Lowest level of a quantum-well structure with 200 meV barriers

In this cross-section the outer rectangles reach to infinity. The inner columns are 8 and 8 nm wide, and the inner rows, from the top, 5 and 5 nm high.

  1   [2]   3    4
  5   [6]  [7]   8
  9  [10] [11] [12]
 13   14   15   16

Brackets mark the well material, with V = 0 and effective mass m = 0.1. Elsewhere V = 200 meV and m = 0.1. Bound the lowest level E of −∇·c∇ + V in the plane, where c = (38.1/m) meV·nm², and its binding energy below the continuum of the quantum wells. Then bound the probabilities of some well-occupied rectangles.

Bounds, including those on the binding energy and probabilities, are rounded outwards (lower ones down, upper ones up). Gaps, binding energies and the probabilities' ranges come from the printed bounds.

In meV and nm, c = 381.0 throughout. Motion along any one column or row costs at least that line's one-dimensional lowest level ε.

line | well widths | ε ≥
column 1, 5, 9, 13 | no well | 200
column 2, 6, 10, 14 | unbounded | 0
column 3, 7, 11, 15 | 10 nm | 22.8
column 4, 8, 12, 16 | 5 nm | 59.9
row 1, 2, 3, 4 | 8 nm | 32
row 5, 6, 7, 8 | 16 nm | 10.6
row 9, 10, 11, 12 | unbounded | 0
row 13, 14, 15, 16 | no well | 200

The outermost lines put the continuum's edge between 32.0016 and 32.0017. With ε as the potential along the other axis, and c throughout, the adiabatic bound is E ≥ 18.7 by columns and 21.4 by rows. Hard walls around a 16×10 nm rectangle give E ≤ 381.0×89π²/6400 ≤ 52.3, too high to show binding.

Hersch's method gives each shared border its own number p, and adds p∫ψ² over that border to the energy on one side and −p∫ψ² on the other, which changes nothing in total. Each rectangle then separates into intervals with these Robin coefficients at their ends (c∂ψ/∂n + pψ = 0), and E is at least the lowest rectangle's level. The table gives each interval's two coefficients and its ground state, with rounded constants and coordinates measured within the rectangle, and adds up the exact levels, each rounded down.

rectangle | x ends: ground state | y ends: ground state | level ≥
1 | (open, −256): exp(0.672x) | (−20, open): exp(−0.0525y) | 200 − 172.1 − 1.1 = 26.8
2 | (256, 186): sin(0.279x + 0.39) | (−36, open): exp(−0.0945y) | 29.5 − 3.5 = 26.0
3 | (−186, 90): cosh(0.488(8−x) + 0.53) | (−176, open): exp(−0.462y) | 200 − 90.9 − 81.4 = 27.7
4 | (−90, open): exp(−0.236x) | (−240, open): exp(−0.630y) | 200 − 21.3 − 151.2 = 27.5
5 | (open, −264): exp(0.693x) | (34, 20): cos(0.163y − 0.50) | 200 − 183.0 + 10.0 = 27.0
6 | (264, 22): sin(0.197x + 0.28) | (24, 36): cos(0.171y − 0.35) | 14.8 + 11.1 = 25.9
7 | (−22, 218): sin(0.113(8−x) + 0.19) | (8, 176): sin(0.237(5−y) + 0.47) | 4.8 + 21.4 = 26.2
8 | (−218, open): exp(−0.572x) | (−138, 240): sinh(0.357(5−y) + 0.64) | 200 − 124.8 − 48.5 = 26.7
9 | (open, −262): exp(0.688x) | (178, −34): sin(0.143y + 0.30) | 200 − 180.2 + 7.8 = 27.6
10 | (262, 4): sin(0.173x + 0.25) | (264, −24): sin(0.197y + 0.28) | 11.4 + 14.7 = 26.1
11 | (−4, 98): sin(0.128(8−x) + 0.46) | (260, −8): sin(0.231y + 0.33) | 6.2 + 20.2 = 26.4
12 | (−98, open): exp(−0.257x) | (248, 138): sin(0.367y + 0.51) | −25.3 + 51.3 = 26.0
13 | (open, −186): exp(0.488x) | (open, −178): exp(0.467y) | 200 − 90.9 − 83.2 = 25.9
14 | (186, 0): cos(0.157(8−x)) | (open, −264): exp(0.693y) | 200 + 9.4 − 183.0 = 26.4
15 | (0, 68): cos(0.122x) | (open, −260): exp(0.682y) | 200 + 5.6 − 177.5 = 28.1
16 | (−68, open): exp(−0.178x) | (open, −248): exp(0.651y) | 200 − 12.2 − 161.5 = 26.3

Hence E ≥ 25.9, set by rectangles 6 and 13. Subdividing tightens this. Each row below uses the optimal p on its grid for the lower bound, and Rayleigh–Ritz with piecewise biquadratic functions for the upper one. Those end in exponential tails.

parts per inner side | per open side | numbers p | lower | upper | gap/binding | time
1 | 1 | 24 | 26.24 | 28.75 | 53% | 5 ms
2 | 2 | 112 | 26.91 | 27.40 | 10% | 10 ms
4 | 4 | 480 | 27.13 | 27.24 | 2.3% | 30 ms
8 | 8 | 1984 | 27.197 | 27.223 | 0.54% | 0.2 s
16 | 17 | 8580 | 27.2155 | 27.2220 | 0.14% | 1.0 s

It binds by 4.7796 to 4.7862 meV (the table divides by the first), where the adiabatic bound allows 10.7 and the certificate 6.2.

Add a potential ±v where the ground state has probability P. As a trial state it gives E(±v) ≤ E ± vP, so with E ≤ 27.2220, Hersch's lower bounds on E(+v) and E(−v) confine P.

place | v | E(+v) ≥ | E(−v) ≥ | proved range of P | best trial state
6 | 2 | 27.7641 | 26.6061 | 27.1% to 30.8% | 29.0%
2 | 1 | 27.3886 | 26.9858 | 16.6% to 23.7% | 20.0%
7 | 2 | 27.5258 | 26.8496 | 15.1% to 18.7% | 16.9%
10 | 2 | 27.5039 | 26.8738 | 14.0% to 17.5% | 15.8%
the barrier | 5 | 27.3488 | 27.0408 | 2.5% to 3.7% | 3.1%